Is Seidl's plan optimal for three electrons with a softened Coulomb repulsion?

On a continuous line, the unit cells from x = 0 to 9 have constant densities ρ = A 0.45, B 0.2, C 0.15, D 0.35, E 0.6, F 0.55, G 0.3, H 0.15, J 0.25. Pairs at distance d repel with w = 1/√(d² + 9). V is the least mean repulsion of any plan, a joint distribution of the 3 positions with density ρ.

Bounds on V are rounded outwards (lower ones down, upper ones up), and percentages come from the printed numbers. Numbers after “at least” are rounded down, and those after “within” up, as is the constant κ.

With ∫xρ = 13.05 and ∫x²ρ = 74.000, the mean d² of a pair is at most (74.000 − 170.303/3) ≈ 17.23, which would need a fixed centre of mass. As w is falling and convex in d², V ≥ 0.585.

The running totals of ρ are 0.45, 0.65, 0.8, 1.15, 1.75, 2.3, 2.6, 2.75, 3. Seidl's plan puts particles where they reach t, t + 1 and t + 2, for t uniform in (0, 1), moving linearly through
t | positions | repulsion, at the unrounded positions
0 | 0, 3.57, 5.45 | 0.657
0.15 | 0.33, 4, 5.73 | 0.662
0.3 | 0.67, 4.25, 6 | 0.665
0.45 | 1, 4.5, 6.5 | 0.654
0.6 | 1.75, 4.75, 7 | 0.668
0.65 | 2, 4.83, 7.33 | 0.662
0.75 | 2.67, 5, 8 | 0.662
0.8 | 3, 5.09, 8.2 | 0.671
1 | 3.57, 5.45, 9 | 0.659
Integrating over t gives V ≤ 0.6623088. The plan would be optimal if w were convex in d, but w is concave below d ≈ 2.12. The tangent at d = 3.82 stays under w down to 0, and using it on that stretch makes w convex and gives V ≥ 0.6505198. The two differ because neighbours come within 1.73.

A plan on cell centres becomes a continuous one, with the same distances, when all particles slide together across their cells. This one gives V ≤ 0.6665:
probability | cells | d | repulsion, rounded
0.05 | AEF | 4, 5, 1 | 0.2000 + 0.1715 + 0.3162 = 0.6877
0.3 | AEG | 4, 6, 2 | 0.2000 + 0.1491 + 0.2774 = 0.6265
0.1 | AFF | 5, 5, 0 | 0.1715 + 0.1715 + 0.3333 = 0.6763
0.05 | BEH | 3, 6, 3 | 0.2357 + 0.1491 + 0.2357 = 0.6205
0.15 | BFF | 4, 4, 0 | 0.2000 + 0.2000 + 0.3333 = 0.7333
0.15 | CEJ | 2, 6, 4 | 0.2774 + 0.1491 + 0.2000 = 0.6265
0.1 | DDH | 0, 4, 4 | 0.3333 + 0.2000 + 0.2000 = 0.7333
0.05 | DDJ | 0, 5, 5 | 0.3333 + 0.1715 + 0.1715 = 0.6763
0.05 | DEJ | 1, 5, 4 | 0.3162 + 0.1715 + 0.2000 = 0.6877

For a lower bound, take any plan and round each coordinate up or down at random, independently and without bias, to a mesh of spacing h. That adds a variance of h²/6 on average, so if w″ ≤ κ the repulsion rises by at most κh²/6 for each pair, or κh²/2 in all. Here w″ peaks at d² = 13.5, and κ = 0.0075 suffices. Whatever the plan, each cell's weight goes equally to its ends, giving node occupations m. So for any potential u on the nodes, the rounded plan costs at least the mesh bound, Σmu + min(repulsion − Σu), minimized over all their configurations. For h = 1, with an optimal u rounded:
x = 0, 1, 2, 3, 4, 5, 6, 7, 8, 9: m = 0.225, 0.325, 0.175, 0.25, 0.475, 0.575, 0.425, 0.225, 0.2, 0.125; u = 0, 0.0581, 0.119, 0.1831, 0.2351, 0.2382, 0.1926, 0.1286, 0.0645, 0.0064
Rounded down, Σmu is 0.45861 and the minimum is 0.19863, with particles at 4, 4 and 8.

Finer meshes, with upper bounds from sliding plans across cells of side h (the best of which stands for V in gap/V), give
h | nodes | mesh bound | κh²/2, rounded up | V ≥ | V ≤ | gap/V | time
1 | 10 | 0.6572 | 0.0038 | 0.6534 | 0.6665 | 2.0% | 0.01 s
1/2 | 19 | 0.66043 | 0.00094 | 0.65949 | 0.66237 | 0.44% | 0.01 s
1/4 | 37 | 0.66103 | 0.00024 | 0.66079 | 0.66146 | 0.10% | 0.03 s
1/8 | 73 | 0.661112 | 0.000059 | 0.661053 | 0.661246 | 0.029% | 0.09 s
1/16 | 145 | 0.661157 | 0.000015 | 0.661142 | 0.661184 | 0.0064% | 0.4 s
1/32 | 289 | 0.6611654 | 0.0000037 | 0.6611617 | 0.6611720 | 0.0016% | 3 s

In the finest mesh plan, particles can coincide, and the centre of mass has variance 0.65, against 0.84 in Seidl's. A particle's mean distance to its nearest neighbour, by its cell, is (uncertified)
cell | A | B | C | D | E | F | G | H | J
Seidl's plan | 3.60 | 3.17 | 2.46 | 1.91 | 2.05 | 1.89 | 2.00 | 2.62 | 3.27
mesh plan | 3.81 | 3.34 | 2.33 | 1.41 | 2.15 | 1.08 | 2.20 | 3.17 | 3.50

The best of these bounds are 0.6611617 ≤ V ≤ 0.6611720, so Seidl's plan is too high by at least 0.17%. Changing the range in w = 1/√(d² + s), and taking the better of the mesh h = 1/16 and the bounds from Seidl's plan:
s | V ≥ | V ≤ | Seidl's plan | which is
1 | 0.9200 | 0.9201 | 0.9201 | optimal, as the tangent at d = 1.28 leaves w unchanged at all its distances
4 | 0.785162 | 0.785209 | 0.785209 | within 0.0060%, but not proved optimal
25 | 0.48315 | 0.48318 | 0.48800 | too high by at least 0.99%
81 | 0.30580 | 0.30581 | 0.30797 | too high by at least 0.70%